From D towards DQG, one inequality at a time: the butadiynyl radical (HCCCC), (5e, 5o)

The model geometry is planar Cs, with these bond lengths in Å: C1–C2 1.23; C2–C3 1.34; C3–C4 1.28; C1–H 1.07. Angles: C2–C1–H 180°, C1–C2–C3 180°, C4–C3–C2 168°. H is the Coulomb Hamiltonian of 5 electrons in the 5 natural orbitals of a ²A′ CASSCF/cc-pVDZ solution, with 10 inner orbitals (10 a′) kept full. This finite model is defined by its integrals in double precision, and its lower bounds say nothing about the continuum.

Orbitals (Cs labels; main atomic weights):
1 (a″): π(C–C); C3 2p 35%, C2 2p 34%, C1 2p 18%
2 (a″): π(C1–C2, C3–C4); C1 2p 35%, C4 2p 28%, C3 2p 23%
3 (a′): in-plane π(C3–C4); C3 2p 50%, C4 2p 34%
4 (a″): π*(C1–C2, C3–C4); C4 2p 38%, C1 2p 30%, C2 2p 19%
5 (a″): π*(C–C); C2 2p 33%, C3 2p 30%, C4 2p 20%

The determinant Φ with occupations |22100⟩ and unpaired spins up lies at −151.8257 hartree. E is H's lowest doublet eigenvalue, in millihartree (mEh) from there, and −E will be called the correlation energy. Starting from the D lower bound, how much does each short violated inequality of type Q or G buy?

Energy bounds are rounded outwards (lower ones down, upper ones up). The gaps and percentages that follow come from the printed numbers.

⟨H⟩ is linear in the one- and two-electron density matrices (the moments), so its minimum under conditions that every state obeys is a lower bound, here certified in interval arithmetic. The minimizing moments are called the optimum. With annihilators a, occupations n = a†a and their total N, ⟨B†B⟩ ≥ 0 for any linear combination B of monomials aa (D), a†a† (Q) or a†a (G). With S_z = S = 1/2, the sum rules are ⟨X(N↑ − 3)⟩ = ⟨X(N↓ − 2)⟩ = ⟨XS₊⟩ = 0 for X = 1 or a†a.

Full CI (35 ²A′ functions) gives a state Ψ with the leading weights |22100⟩ 0.933, |20120⟩ 0.027, |11111⟩ 0.026, |02120⟩ 0.0059, |02102⟩ 0.0040, |20102⟩ 0.0034 and occupations 1.952, 1.912, 1.000, 0.093, 0.043. Ψ proves E ≤ −50.584 and is numerically exact, so a lower bound's gap to that is its own slack. D gives E ≥ −978.4, a gap of 1834% of the correlation energy, and DQG gives E ≥ −52.556 (3.9%, in 0.07 s). Each step below finds a few monomials that expose a violation in the last optimum, imposes the condition on all their combinations (a small block of its matrix), and minimizes again. Progress is given as a share of the way from D to DQG. Moments are uncertified, and those of the D optimum include the occupations 2.355, 2.469, 0.000, 0.140, 0.035.

Step 1. The optimum violates G on orbitals 1 [π(C–C)] and 2 [π(C1–C2, C3–C4)]. Take B₁ = a†₁↑a₂↓ and B₂ = a†₂↑a₁↓.
rounded mean of | Ψ | D
B₁†B₁ = (1−n₁↑)n₂↓ = n₂↓ − n₁↑n₂↓ | 0.011 | 0.037
B₂†B₂ = n₁↓(1−n₂↑) = n₁↓ − n₁↓n₂↑ | 0.031 | −0.001
B₁†B₂ = a†₂↓a₁↑a†₂↑a₁↓ = −a†₂↑a†₂↓a₁↓a₁↑ | −0.016 | 1.860
The last column's −0.001 for B₂ is already impossible, and the cross term makes it worse. For B = B₁ − B₂, ⟨B†B⟩ = 0.037 − 0.001 − 2×1.860 = −3.684, against 0.074 in Ψ. Then E ≥ −652.8, up by 325.6, and 35% of the way.

Step 2. The optimum violates G on orbitals 1 [π(C–C)], 2 [π(C1–C2, C3–C4)] and 3 [in-plane π(C3–C4)]. Take B₁ = a†₂↑a₃↑ and B₂ = a†₁↑a₃↑.
rounded mean of | Ψ | after step 1
B₁†B₁ = (1−n₂↑)n₃↑ = n₃↑ − n₂↑n₃↑ | 0.044 | 0.326
B₂†B₂ = (1−n₁↑)n₃↑ = n₃↑ − n₁↑n₃↑ | 0.024 | −0.317
B₁†B₂ = −n₃↑a†₁↑a₂↑ | 0.000 | −1.132
The last column's −0.317 for B₂ is already impossible, and the cross term makes it worse. For B = B₁ + B₂, ⟨B†B⟩ = 0.326 − 0.317 − 2×1.132 = −2.255, against 0.068 in Ψ. Then E ≥ −609.5, up by 43.3, and 40% of the way.

Step 3. The optimum violates G on orbitals 1 [π(C–C)] and 2 [π(C1–C2, C3–C4)]. For B = a†₁↑a₂↑, B†B = (1−n₁↑)n₂↑ = n₂↑ − n₁↑n₂↑ has the mean 0.022 in Ψ, but −1.017 in that optimum. Then E ≥ −572.3, up by 37.2, and 44% of the way.

Step 4. The optimum violates G on orbitals 1 [π(C–C)], 2 [π(C1–C2, C3–C4)] and 3 [in-plane π(C3–C4)]. Take B₁ = a†₃↑a₂↓ and B₂ = a†₃↑a₁↓.
rounded mean of | Ψ | after step 3
B₁†B₁ = n₂↓(1−n₃↑) = n₂↓ − n₂↓n₃↑ | 0.000 | −0.101
B₂†B₂ = n₁↓(1−n₃↑) = n₁↓ − n₁↓n₃↑ | 0.000 | −0.133
B₁†B₂ = (1 − n₃↑)a†₂↓a₁↓ | 0.000 | −0.917
The last column's −0.133 for B₂ is already impossible, and the cross term makes it worse. For B = B₁ + B₂, ⟨B†B⟩ = −0.101 − 0.133 − 2×0.917 = −2.068, against 0.000 in Ψ. Then E ≥ −556.1, up by 16.2, and 46% of the way.

Step 5. The optimum violates G on orbitals 1 [π(C–C)], 2 [π(C1–C2, C3–C4)] and 4 [π*(C1–C2, C3–C4)]. Take B₁ = a†₂↑a₄↑ and B₂ = a†₁↓a₂↓.
rounded mean of | Ψ | after step 4
B₁†B₁ = (1−n₂↑)n₄↑ = n₄↑ − n₂↑n₄↑ | 0.032 | 0.200
B₂†B₂ = (1−n₁↓)n₂↓ = n₂↓ − n₁↓n₂↓ | 0.022 | 0.080
B₁†B₂ = a†₄↑a₂↑a†₁↓a₂↓ = −a†₁↓a†₄↑a₂↓a₂↑ | 0.000 | −0.707
In the last column the cross term's size exceeds the Cauchy–Schwarz limit √(0.200×0.080) = 0.126. For B = B₁ + B₂, ⟨B†B⟩ = 0.200 + 0.080 − 2×0.707 = −1.134, against 0.054 in Ψ. Then E ≥ −544.3, up by 11.8, and 47% of the way.

Step 6. The optimum violates G on orbitals 1 [π(C–C)], 2 [π(C1–C2, C3–C4)] and 3 [in-plane π(C3–C4)]. Take B₁ = a†₂↑a₃↓ and B₂ = a†₁↑a₃↓.
rounded mean of | Ψ | after step 5
B₁†B₁ = (1−n₂↑)n₃↓ = n₃↓ − n₂↑n₃↓ | 0.000 | −0.133
B₂†B₂ = (1−n₁↑)n₃↓ = n₃↓ − n₁↑n₃↓ | 0.000 | −0.147
B₁†B₂ = −n₃↓a†₁↑a₂↑ | 0.000 | −0.426
The last column's −0.147 for B₂ is already impossible, and the cross term makes it worse. For B = B₁ + B₂, ⟨B†B⟩ = −0.133 − 0.147 − 2×0.426 = −1.132, against 0.000 in Ψ. Then E ≥ −534.8, up by 9.5, and 48% of the way.

Step 7. The optimum violates Q on orbitals 1 [π(C–C)] and 2 [π(C1–C2, C3–C4)]. For B = a†₁↑a†₂↓, B†B = (1−n₁↑)(1−n₂↓) = 1 − n₁↑ − n₂↓ + n₁↑n₂↓ has the mean 0.013 in Ψ, but −0.435 in that optimum. Then E ≥ −486.9, up by 47.9, and 53% of the way.

Step 8. The optimum violates G on orbitals 1 [π(C–C)], 2 [π(C1–C2, C3–C4)] and 4 [π*(C1–C2, C3–C4)]. Take B₁ = a†₄↑a₁↑ and B₂ = a†₂↑a₁↑.
rounded mean of | Ψ | after step 7
B₁†B₁ = n₁↑(1−n₄↑) = n₁↑ − n₁↑n₄↑ | 0.945 | 0.307
B₂†B₂ = n₁↑(1−n₂↑) = n₁↑ − n₁↑n₂↑ | 0.043 | −0.043
B₁†B₂ = −n₁↑a†₂↑a₄↑ | −0.002 | −0.680
The last column's −0.043 for B₂ is already impossible, and the cross term makes it worse. For B = B₁ + B₂, ⟨B†B⟩ = 0.307 − 0.043 − 2×0.680 = −1.096, against 0.984 in Ψ. Then E ≥ −472.9, up by 14.0, and 55% of the way.

Step 9. The optimum violates G on orbitals 1 [π(C–C)] and 2 [π(C1–C2, C3–C4)]. Take B₁ = a†₁↑a₁↓ and B₂ = a†₂↑a₂↓.
rounded mean of | Ψ | after step 8
B₁†B₁ = (1−n₁↑)n₁↓ = n₁↓ − n₁↑n₁↓ | 0.013 | −0.002
B₂†B₂ = (1−n₂↑)n₂↓ = n₂↓ − n₂↑n₂↓ | 0.013 | −0.064
B₁†B₂ = a†₁↓a₁↑a†₂↑a₂↓ = a†₁↓a†₂↑a₂↓a₁↑ | −0.011 | 0.372
The last column's −0.064 for B₂ is already impossible, and the cross term makes it worse. For B = B₁ − B₂, ⟨B†B⟩ = −0.002 − 0.064 − 2×0.372 = −0.810, against 0.048 in Ψ. Then E ≥ −460.6, up by 12.3, and 56% of the way.

Step 10. The optimum violates G on orbitals 1 [π(C–C)], 2 [π(C1–C2, C3–C4)], 4 [π*(C1–C2, C3–C4)] and 5 [π*(C–C)]. Take B₁ = a†₁↓a₄↓ and B₂ = a†₂↑a₅↑.
rounded mean of | Ψ | after step 9
B₁†B₁ = (1−n₁↓)n₄↓ = n₄↓ − n₁↓n₄↓ | 0.016 | 0.087
B₂†B₂ = (1−n₂↑)n₅↑ = n₅↑ − n₂↑n₅↑ | 0.013 | −0.097
B₁†B₂ = a†₄↓a₁↓a†₂↑a₅↑ = −a†₂↑a†₄↓a₅↑a₁↓ | 0.004 | −0.363
The last column's −0.097 for B₂ is already impossible, and the cross term makes it worse. For B = B₁ + B₂, ⟨B†B⟩ = 0.087 − 0.097 − 2×0.363 = −0.736, against 0.037 in Ψ. Then E ≥ −440.8, up by 19.8, and 58% of the way.

Some later steps, taken in the same way:
step | type | the block's lowest eigenvalue | E ≥ | of the way | gap over −E
15 | Q | −0.24 | −367.3 | 66% | 626%
20 | G | −0.24 | −326.7 | 70% | 546%
30 | Q | −0.14 | −259.2 | 78% | 412%
40 | Q | −0.12 | −232.3 | 81% | 359%

At step 10, withdrawing the block of step 1, 2, 3, 4, 5, 6, 7, 8, 9 or 10 would cost 100.6, 9.9, 3.4, 54.9, 7.9, 61.3, 41.5, 0.7, 18.0 or 19.8 mEh. After step 40, the whole matrices still have an eigenvalue of −0.51 in Q and −0.96 in G.